A moment bootstrap for the t–J model on the trellis lattice at n = 5/8

Spin-½ electrons move on an infinite two-dimensional lattice with sites A and B in each cell, and the operators c are projected so that no site is doubly occupied. Each cell's bonds, with the far end's cell offset in brackets, are of three types:
  α (legs): A–A(1,0), B–B(1,0), with t = 1, J = 1
  β (rungs): A–B, with t = 1, J = 1
  γ (between ladders): B–A(0,1), B–A(1,1), with t = 0.5, J = 0.25
Each site has five bonds.

  H = Σ_bonds [−t T_ij + J(S_i·S_j − (1/4) n_i n_j)],

with T_ij = Σ_σ (c†_iσ c_jσ + h.c.), n_i = n_i↑ + n_i↓ and S_i the spin at i. There are n = 5/8 electrons per site, or 5/4 per cell, and e is the ground-state energy per site. Which families of operators raise the lower bound on e most?

Bounds on e are rounded outwards (lower ones down, upper ones up), and a tiny safety margin can shift even round values. Gaps and percentages come from the rounded bounds.

For any operators O_a, the matrix ⟨O_a† O_b⟩ is positive semidefinite. The expectation values (moments) of a ground state averaged over the symmetries of H obey this. So the least energy of all symmetric moments that do, and that have the given density, is a lower bound, which a sum of squares certifies. Sites are named by position, so B10 is site B of cell (1,0). The equation of motion
  [c↑(A11), H] = −0.5 [c↑(B00) + c↑(B10)] − [c↑(A01) + c↑(B11) + c↑(A21)] − 0.0625 [n(B00) + n(B10)] c↑(A11) + 0.125([S(B00) + S(B10)]·σ c(A11))↑ + 0.25 n(A11) [c↑(B00) + c↑(B10)] − 0.5(S(A11)·σ [c(B00) + c(B10)])↑ − 0.25 [n(A01) + n(B11) + n(A21)] c↑(A11) + 0.5([S(A01) + S(B11) + S(A21)]·σ c(A11))↑ + 0.5 n(A11) [c↑(A01) + c↑(B11) + c↑(A21)] − (S(A11)·σ [c(A01) + c(B11) + c(A21)])↑
suggests which O to try, with σ the Pauli matrices.

Positive density matrices on single bonds, kept throughout, give e ≥ −1.9376. At that optimum the amplitudes g = ⟨c†_i↑ c_j↑⟩ around a site have Σg² = 5 × 0.1875² ≈ 0.176, within Pauli's limit ⟨n↑⟩(1 − ⟨n↑⟩) = 0.313 × 0.687 ≈ 0.215. Operators are taken from windows: those of radius 0 to 3, counted in bonds, around the sites B00 A01 hold 2, 8, 20 and 36 sites. Taking as O every c_i and c†_i in the largest window gives −1.6841. That optimum has Σg² = 2 × 0.148² + 0.135² + 2 × 0.106² ≈ 0.085. The site is empty, spin up or spin down with probabilities 0.375, 0.3125 and 0.3125, and Cauchy–Schwarz limits Σg² to 0.375 × 0.3125 ≈ 0.117. With windows of radius 0, 1, 2 and 3 this bound is −1.9376, −1.7659, −1.7006 and −1.6841.

Upper bounds come from trial states. Uncorrelated sites, filled at random, have energy −175/1024. A Fermi sea with one fixed spin direction on each site in a tripled cell (a net spin of 0.15 per site, densities that differ by up to 0.55 on equivalent sites) gives e ≤ −0.7372. Separate strips holding 4/5 of the bonds, in matrix-product states of bond dimension 120, give e ≤ −1.0376. A gap is the distance from a lower bound to −1.0376, relative to the energy −175/1024 + 1.0376 ≈ 0.8667 gained over the uncorrelated sites.

Each round now tries every remaining family and keeps the best. One-site operators fill the window of radius 2, and the others that of radius 1, which has 11 bonds. Here a pair i, j is a bond; a triple i, j, k is any three connected sites; l is two bonds from i; ñ_i = n_i − 2/3. Adjoints and all spin components are included. The 5-site ρ is the density matrix of the sites A00 B00 A10 B10 A11. A ground state also has ⟨[H, O]⟩ = 0, which is tried for number-conserving O of low degree whose equation needs no new moments. Each entry is the rise of the rounded lower bound, in percent of the distance 0.6465 from −1.6841 to the upper bound, and 0 stands for anything under 0.05.
family | new moments at first | round 1 | round 2 | round 3 | round 4
{n_i, S_i, c†_i c_j} | 182 | 27.6 | 0.9 | 1.3 | 0
c_i c_j | 35 | 0 | 0 | 0 | 0
ñ_i c_j | 169 | 9.8 | 2.3 | 2.9 | kept
S_i c_j | 214 | 61.5 | kept | kept | kept
S_i S_j | 42 | 9.7 | 0 | 0 | 0
c_i c_j c_k | 478 | 0 | 0 | 0 | 0
ñ_i c_l | 286 | 0 | 0.1 | 0.6 | 0.3
S_i c_l | 384 | 0.4 | 5.0 | kept | kept
5-site ρ | 298 | 34.5 | 2.8 | 1.0 | 0.1
⟨[H, O]⟩ = 0 | 0 | no equations | no equations | no equations | 0
Once S_i c_j is in, the gain from S_i c_l grows from 0.4% to 5.0%. Most of what 5-site ρ offered in round 1 is also supplied by S_i c_j. Most of what {n_i, S_i, c†_i c_j} offered in round 1 is also supplied by S_i c_j.

In the ladder each row adds to those above it. The last columns are some uncertified means at one optimum. Sums and limits use their unrounded values.
added | moments | largest matrix | seconds for this solve alone | lower bound | gap | T_ij on α | S_i·S_j on α | T_ij on β | T_ij on γ | S_i·S_j on γ | Σg² | its Cauchy–Schwarz limit
bonds only | 10 | 2 | <0.1 | −1.9376 | 104% | 0.750 | −0.188 | 0.750 | 0.750 | −0.188 | 0.176 | 0.117
c_i | 61 | 36 | <0.1 | −1.6841 | 75% | 0.592 | −0.247 | 0.538 | 0.426 | −0.309 | 0.085 | 0.117
S_i c_j | 275 | 58 | 0.1 | −1.2865 | 29% | 0.466 | −0.181 | 0.454 | 0.302 | −0.050 | 0.051 | 0.117
S_i c_l | 739 | 84 | 0.6 | −1.2541 | 25% | 0.471 | −0.163 | 0.452 | 0.279 | −0.039 | 0.050 | 0.117
ñ_i c_j | 1032 | 106 | 1 | −1.2352 | 23% | 0.478 | −0.154 | 0.452 | 0.283 | −0.042 | 0.051 | 0.117
ñ_i c_l | 1486 | 132 | 3 | −1.2334 | 23% | 0.477 | −0.154 | 0.456 | 0.283 | −0.042 | 0.051 | 0.117
all the others at once | 2144 | 132 | 6 | −1.2324 | 22% | 0.475 | −0.152 | 0.454 | 0.290 | −0.045 | 0.052 | 0.117
A spin with five neighbours has Σ_j S_i·S_j ≥ −1.75. In the row 'c_i', a site holds a spin with probability 0.625, which allows −1.094, yet the sum is −1.378. The later rows respect this to 0.01.

From the bound −1.2334 after round 4, leaving out S_i c_j costs 0.3584; c_i costs 0.1650; S_i c_l costs 0.0351; ñ_i c_j costs 0.0167; ñ_i c_l costs 0.0018.

The gap 0.1948 of the best bound splits among the terms of H by the difference of their uncertified means:
term | coefficient per site | mean in the bound | in the best trial state | part of the gap
T_ij on α bonds | −1 | 0.4752 | 0.3904 | 0.0848
S_i·S_j on α bonds | 1 | −0.1516 | −0.1220 | 0.0296
n_i n_j on α bonds | −0.25 | 0.3441 | 0.3668 | −0.0057
T_ij on β bonds | −0.5 | 0.4543 | 0.4625 | −0.0041
S_i·S_j on β bonds | 0.5 | −0.1375 | −0.1085 | 0.0145
n_i n_j on β bonds | −0.125 | 0.3510 | 0.3467 | 0.0005
T_ij on γ bonds | −0.5 | 0.2901 | 0.1535 | 0.0683
S_i·S_j on γ bonds | 0.25 | −0.0448 | −0.0168 | 0.0070
n_i n_j on γ bonds | −0.0625 | 0.3769 | 0.3810 | −0.0003
These approximate parts add up to 0.1946.

Result: −1.2324 ≤ e ≤ −1.0376, a gap of 22%. The best mean-field energy found, −0.7372, is too high by 0.3004 to 0.4952.